He₂³⁺ at a bond length of 25, lowest δu state: bounding the mean inverse distance from a nucleus from both sides by a moment bootstrap

An electron moves around two fixed nuclei on the z axis: A, of charge 2, at z = −12.5, and B, of charge 2, at z = 12.5. Its distances are a from A and b from B. E is the lowest level with angular momentum 2 about the z axis that is odd in z. In atomic units, without the constant Coulomb energy between A and B,
  H = −∇²/2 + V, with V = −2/a − 2/b.
Take it as known from a trial state that E ≤ −0.301491. The trial state's other means are not bounds, however. The task is to bound the mean inverse distance from a nucleus in the exact state, without a basis set.

The configurations are |a − b| ≤ 25 ≤ a + b. Let c = (a² + b² − 625)/(2ab), the cosine of the angle between the directions to A and B. Also z = (a² − b²)/50. The lowest state is unique and has no nodes beyond those that its symmetry forces, so it is χ times a function of a and b that is symmetric in a and b, where χ = (x + iy)²z. As ∇²χ = 0, ∇²(χf) = χΔf, where Δf = ∇²f + 2∇χ·∇f/χ. Then
  |∇a|² = 1, |∇b|² = 1, ∇a·∇b = c, Δa = 25/(az) + 8/a, Δb = 8/b − 25/(bz).
The quantity to bound is the mean of O = 1/(2a) + 1/(2b). In the trial state, which comes from a large variational calculation, this mean is about 0.131 (computed).

Let ψ be the lowest state, ⟨X⟩ the mean of X with weight |ψ|², and g = ∇ ln(ψ/χ). For any function f, ⟨f(H − E)⟩ = 0, which after integrating by parts reads
  ⟨f|g|²/2 + f(V − E) − Δf/4⟩ = 0.
For any vector field Y, integrating by parts gives
  ⟨Y·g + div Y/2⟩ = 0,
where div includes the weight |χ|², so that div(h∇v) = ∇h·∇v + hΔv. Here Y and ∇f must stay bounded near the charges, have no jumps, and grow at most like a power, so that no boundary term is left. The bootstrap keeps a few of these identities, forgets that they come from a wave function, and allows any probability distribution of the configuration and of g that satisfies them. The bound is the most extreme mean of any allowed distribution. An identity that this distribution already satisfies can't improve it alone. One that it violates may not either, if other distributions tie with it. To prove a bound, add the identities with multipliers, so that f and Y become sums. Completing the square in g gives
  ⟨f(V − E) − Δf/4 + div Y/2 − |Y|²/(2f)⟩ ≤ 0, provided that f ≥ 0.
As f ≥ 0, this stays true with E raised to −0.301491. Call the function in these brackets U. Then if O + U ≥ C everywhere, ⟨O⟩ ≥ C, and if O − U ≤ C everywhere, ⟨O⟩ ≤ C. “Proved” means that this was verified rigorously for all configurations by Bernstein subdivision. Proved bounds are rounded outwards. Limits are for ε → 0⁺, and a vanishing probability can still add to a mean that is large there. The distributions are rounded, so they meet even the kept identities only to within about 3% of their terms.

Each round scans a list of 16 simple identities for single additions, taking each f with its matching Y. It also looks for groups, by adding all the identities up to some degree and, if they gain, dropping the least useful in turn. It sets aside additions that gain too little, are numerically doubtful, or would bring more than 6 new identities or 14 in all. Of the rest it keeps the one with the largest estimate of ln(old gap/new gap)/(n + 1), even if another has a better bound. Here n is the number of identities added, and the gap is to the trial state's mean of O. Any other additions shown are picked afterwards, and only if their bounds are worse and don't nearly tie. The tests on the distributions also come afterwards, and play no part in the choice.

First the lower bound. Start with (1) and (2):
  (1) f = 1: ⟨|g|²⟩/2 − 2⟨1/a⟩ − 2⟨1/b⟩ − E = 0.
  (2) Y = ∇a + ∇b: ⟨∇a·g⟩ + ⟨∇b·g⟩ + 25⟨1/(az)⟩/2 − 25⟨1/(bz)⟩/2 + 4⟨1/a⟩ + 4⟨1/b⟩ = 0.
With f = 0.31 and Y = 0.04∇a + 0.04∇b, ⟨O⟩ ≥ 0.083 is proved.
The allowed distribution with the smallest ⟨O⟩ is about this one (computed), which no wave function has:
  probability 1 at a = 1/ε + 25, b = 1/ε (far away, on the axis, on the side of B), with g = −0.129∇a − 0.129∇b
  probability 0.17ε at a = 25 + ε, b = ε (at B), with g = −0.129∇a − 0.129∇b

Round 1. Some of the candidate identities, tested on this distribution with E = −0.301491:
  (3) f = a + b: ⟨(a + b)|g|²⟩/2 − 25⟨1/(az)⟩/4 + 25⟨1/(bz)⟩/4 − 2⟨1/a⟩ − 2⟨1/b⟩ − 4 − 2⟨a/b⟩ − 2⟨b/a⟩ − E⟨a + b⟩ = 0.
    Here the left side tends to +∞.
  (4) Y = a∇b + b∇a: ⟨b∇a·g⟩ + ⟨a∇b·g⟩ − 25⟨a/(bz)⟩/2 + 25⟨b/(az)⟩/2 + 4⟨a/b⟩ + 4⟨b/a⟩ + ⟨c⟩ = 0.
    Here the left side tends to −∞.
  (5) Y = a∇a + b∇b: ⟨a∇a·g⟩ + ⟨b∇b·g⟩ + 9 = 0.
    Here the left side tends to −∞.
  (6) f = a² + b²: ⟨(a² + b²)|g|²⟩/2 − 9 − 2⟨a²/b⟩ − 2⟨a⟩ − 2⟨b²/a⟩ − 2⟨b⟩ − E⟨a² + b²⟩ = 0.
    Here the left side tends to +∞.
  (7) Y = a²∇b + b²∇a: ⟨b²∇a·g⟩ + ⟨a²∇b·g⟩ − 25⟨a²/(bz)⟩/2 + 25⟨b²/(az)⟩/2 + 4⟨a²/b⟩ + 4⟨b²/a⟩ + ⟨ac⟩ + ⟨bc⟩ = 0.
    Here the left side tends to −∞.
  (8) Y = a²∇a + b²∇b: ⟨a²∇a·g⟩ + ⟨b²∇b·g⟩ + 25⟨a/z⟩/2 − 25⟨b/z⟩/2 + 5⟨a⟩ + 5⟨b⟩ = 0.
    Here the left side tends to −∞.
Adding identities to those kept so far would give (computed):
  (3), (4) and (5): ⟨O⟩ ≥ 0.114
  (6), (7) and (8): ⟨O⟩ ≥ 0.122
Keep (6), (7) and (8). Leaving one of them out would give, for example (computed):
  (6) and (7) alone: ⟨O⟩ ≥ 0.121
  (6) and (8) alone: ⟨O⟩ ≥ 0.097
With f = 0.637 + 0.00226a² + 0.00226b² and Y = (0.2 + 0.0001a² + 0.0016b²)∇a + (0.2 + 0.0016a² + 0.0001b²)∇b, ⟨O⟩ ≥ 0.1216 is proved.
One more round was tried, but did not end in a better proved bound.

Now the upper bound. Start with (1) and (2).
With f = 0.35 and Y = 0.4∇a + 0.4∇b, ⟨O⟩ ≤ 0.81 is proved.

Round 1. Some of the candidate identities:
  (9) f = ab: ⟨ab|g|²⟩/2 + 25⟨a/(bz)⟩/4 − 25⟨b/(az)⟩/4 − 2⟨a/b⟩ − 2⟨b/a⟩ − 2⟨a⟩ − 2⟨b⟩ − ⟨c⟩/2 − E⟨ab⟩ = 0.
  (10) Y = ab∇a + ab∇b: ⟨ab∇a·g⟩ + ⟨ab∇b·g⟩ − 25⟨a/z⟩/2 + 25⟨b/z⟩/2 + ⟨a(9 + c)⟩/2 + ⟨b(9 + c)⟩/2 = 0.
Adding identities to those kept so far would give (computed):
  (3) and (4): ⟨O⟩ ≤ 0.17
  (9) and (10): ⟨O⟩ ≤ 0.75
Keep (3) and (4). Leaving one of them out would give, for example (computed):
  (3) alone: ⟨O⟩ ≤ 0.75
With f = −0.54 + 0.05a + 0.05b and Y = (0.02 + 0.03b)∇a + (0.02 + 0.03a)∇b, ⟨O⟩ ≤ 0.17 is proved.
The allowed distribution with the largest ⟨O⟩ is about this one (computed), which no wave function has:
  probability 0.69 at a = 27.64, b = 3.98 (on the side of B), with g = −0.13∇a − 0.816∇b
  probability 0.31 at a = 22.5, b = 2.5 (between A and B, on the side of B), with g = −0.13∇a − 0.979∇b

Round 2. Some of the candidate identities, tested on this distribution with E = −0.301491:
  (11) f = a³ + b³: ⟨(a³ + b³)|g|²⟩/2 − 75⟨a/z⟩/4 + 75⟨b/z⟩/4 − 15⟨a⟩/2 − 15⟨b⟩/2 − 2⟨a³/b⟩ − 2⟨a²⟩ − 2⟨b³/a⟩ − 2⟨b²⟩ − E⟨a³ + b³⟩ = 0.
    Here the left side is 7400 − 40 + 5 − 200 − 30 − 10100 − 1400 − 4 − 30 + 5500 ≈ 1100.
  (12) Y = a³∇b + b³∇a: ⟨b³∇a·g⟩ + ⟨a³∇b·g⟩ − 25⟨a³/(bz)⟩/2 + 25⟨b³/(az)⟩/2 + 4⟨a³/b⟩ + 4⟨b³/a⟩ + 3⟨a²c⟩/2 + 3⟨b²c⟩/2 = 0.
    Here the left side is −30 − 16200 − 4800 + 2 + 20300 + 7 + 300 + 9 ≈ −400.
  (13) Y = a³∇a + b³∇b: ⟨a³∇a·g⟩ + ⟨b³∇b·g⟩ + 25⟨a²/z⟩/2 − 25⟨b²/z⟩/2 + 11⟨a²⟩/2 + 11⟨b²⟩/2 = 0.
    Here the left side is −7260 − 40 + 640 − 10 + 3760 + 70 ≈ −2840.
  (6) as above.
    Here the left side is 281 − 9 − 390 − 52 − 1.0 − 7 + 210 ≈ 32.
  (7) as above.
    Here the left side is −6 − 612 − 189 + 0.4 + 781 + 2 + 6 + 1 ≈ −17.
  (8) as above.
    Here the left side is −238 − 12 + 25 − 3 + 130 + 18 ≈ −80.
  (5) as above.
    Here the left side is −7.51 − 3.15 + 9.00 ≈ −1.66.
  (9) as above.
    Here the left side is 37.9 + 3.7 − 0.06 − 15.2 − 0.3 − 52.1 − 7.0 − 0.09 + 28.1 ≈ −5.1.
  (10) as above.
    Here the left side is −39 − 84 − 25 + 3 + 120 + 16 ≈ −9.
Adding identities to those kept so far would give (computed):
  (11), (12) and (13): ⟨O⟩ ≤ 0.144
  (6), (7) and (8): ⟨O⟩ ≤ 0.145
  (5): ⟨O⟩ ≤ 0.156
  (9) and (10): no gain (meaning under about 1% of what is left to gain)
Keep (11), (12) and (13). Leaving one of them out would give, for example (computed):
  (11) and (12) alone: ⟨O⟩ ≤ 0.150
  (11) and (13) alone: ⟨O⟩ ≤ 0.154
With f = 0.069 + 0.012a + 0.012b + 0.000145a³ + 0.000145b³ and Y = (0.12 + 0.013b + 0.000015a³ + 0.000095b³)∇a + (0.12 + 0.013a + 0.000095a³ + 0.000015b³)∇b, ⟨O⟩ ≤ 0.1444 is proved.
The allowed distribution with the largest ⟨O⟩ is about this one (computed), which no wave function has:
  probability 0.845 at a = 24.7, b = 4.9 (on the side of B), with g = −0.16∇a − 0.714∇b
  probability 0.1 at a = 29.6, b = 4.6 (on the axis, on the side of B), with g = −0.14∇a − 0.698∇b
  probability 0.055 at a = 23.5, b = 1.5 (between A and B, on the side of B), with g = −0.15∇a − 0.737∇b
  probability 0.017ε at a = 25 + ε, b = ε (at B), with g = −0.13∇a − 0.732∇b

Round 3. Some of the candidate identities, tested on this distribution with E = −0.301491:
  (10) as above.
    Here the left side is −29 − 86 − 26 + 5 + 114 + 21 ≈ −1.
  (5) as above.
    Here the left side is −5.62 − 3.42 + 9.00 ≈ −0.04.
  (9) as above.
    Here the left side is 32.9 + 3.2 − 0.10 − 12.4 − 0.4 − 50.2 − 9.4 − 0.04 + 35.5 ≈ −0.9.
  (7) as above.
    Here the left side is −5 − 462 − 160 + 0.9 + 621 + 4 + 2 + 0.5 ≈ 1.
Adding identities to those kept so far would give (computed):
  (5): ⟨O⟩ ≤ 0.1402
  (9) and (10): ⟨O⟩ ≤ 0.1386
  (7): ⟨O⟩ ≤ 0.1428
Keep (9) and (10). Leaving one of them out would give, for example (computed):
  (10) alone: ⟨O⟩ ≤ 0.1432
  (9) alone: ⟨O⟩ ≤ 0.1434
With f = 0.309 + 0.1084a + 0.1084b − 0.008ab + 0.000037a³ + 0.000037b³ and Y = (0.3 + 0.076b − 0.003ab + 0.000007a³ + 0.000021b³)∇a + (0.3 + 0.076a − 0.003ab + 0.000021a³ + 0.000007b³)∇b, ⟨O⟩ ≤ 0.1389 is proved.
The allowed distribution with the largest ⟨O⟩ is about this one (computed), which no wave function has:
  probability 0.75 at a = 25.44, b = 5.77 (on the side of B), with g = −0.13∇a − 0.683∇b
  probability 0.14 at a = 22.4, b = 2.6 (between A and B, on the side of B), with g = −0.14∇a − 0.695∇b
  probability 0.11 at a = 27, b = 2 (on the axis, on the side of B), with g = −0.11∇a − 0.694∇b

Round 4. Some of the candidate identities, tested on this distribution with E = −0.301491:
  (6) as above.
    Here the left side is 169 − 9 − 302 − 50 − 2 − 10 + 200 ≈ −4.
  (7) as above.
    Here the left side is −6 − 447 − 154 + 1 + 605 + 4 + 3 + 0.7 ≈ 7.
  (8) as above.
    Here the left side is −151 − 19 + 26 − 5 + 126 + 25 ≈ 2.
  (5) as above.
    Here the left side is −5.59 − 3.44 + 9.00 ≈ −0.03.
  (14) f = a²b + ab²: ⟨(a²b + ab²)|g|²⟩/2 + 25⟨a²/(bz)⟩/4 + 25⟨a/z⟩/2 − 25⟨b²/(az)⟩/4 − 25⟨b/z⟩/2 − 2⟨a²/b⟩ − 9⟨a⟩/2 − 2⟨b²/a⟩ − 9⟨b⟩/2 − 2⟨a²⟩ − 4⟨ab⟩ − ⟨ac⟩ − 2⟨b²⟩ − ⟨bc⟩ − E⟨a²b + ab²⟩ = 0.
    Here the left side is 980 + 80 + 30 − 0.5 − 5 − 300 − 110 − 2 − 20 − 1270 − 500 − 3 − 50 − 0.7 + 1150 ≈ −20.
  (15) Y = a²b∇b + ab²∇a: ⟨ab²∇a·g⟩ + ⟨a²b∇b·g⟩ − 25⟨a²/z⟩/2 + 25⟨b²/z⟩/2 + 9⟨a²⟩/2 + 9⟨b²⟩/2 + 2⟨abc⟩ = 0.
    Here the left side is −160 − 2210 − 650 + 30 + 2860 + 120 + 40 ≈ 30.
  (16) Y = a²b∇a + ab²∇b: ⟨a²b∇a·g⟩ + ⟨ab²∇b·g⟩ + 10⟨ab⟩ + ⟨a²c⟩/2 + ⟨b²c⟩/2 = 0.
    Here the left side is −750 − 470 + 1240 + 50 + 2 ≈ 70.
Adding identities to those kept so far would give (computed):
  (6), (7) and (8): ⟨O⟩ ≤ 0.1380
  (5): ⟨O⟩ ≤ 0.1379
  (14), (15) and (16): ⟨O⟩ ≤ 0.1338
Keep (14), (15) and (16). Leaving one of them out would give, for example (computed):
  (14) and (15) alone: ⟨O⟩ ≤ 0.1369
With f = 0.647 + 0.1464a + 0.1464b − 0.0248ab + 0.0000162a³ + 0.00023a²b + 0.00023ab² + 0.0000162b³ and Y = (0.4907 + 0.094b − 0.009ab − 0.0000002a³ + 0.00018a²b − 0.000007ab² + 0.000013b³)∇a + (0.4907 + 0.094a − 0.009ab + 0.000013a³ − 0.000007a²b + 0.00018ab² − 0.0000002b³)∇b, ⟨O⟩ ≤ 0.1339 is proved.

Together, 0.1216 ≤ ⟨O⟩ ≤ 0.1339.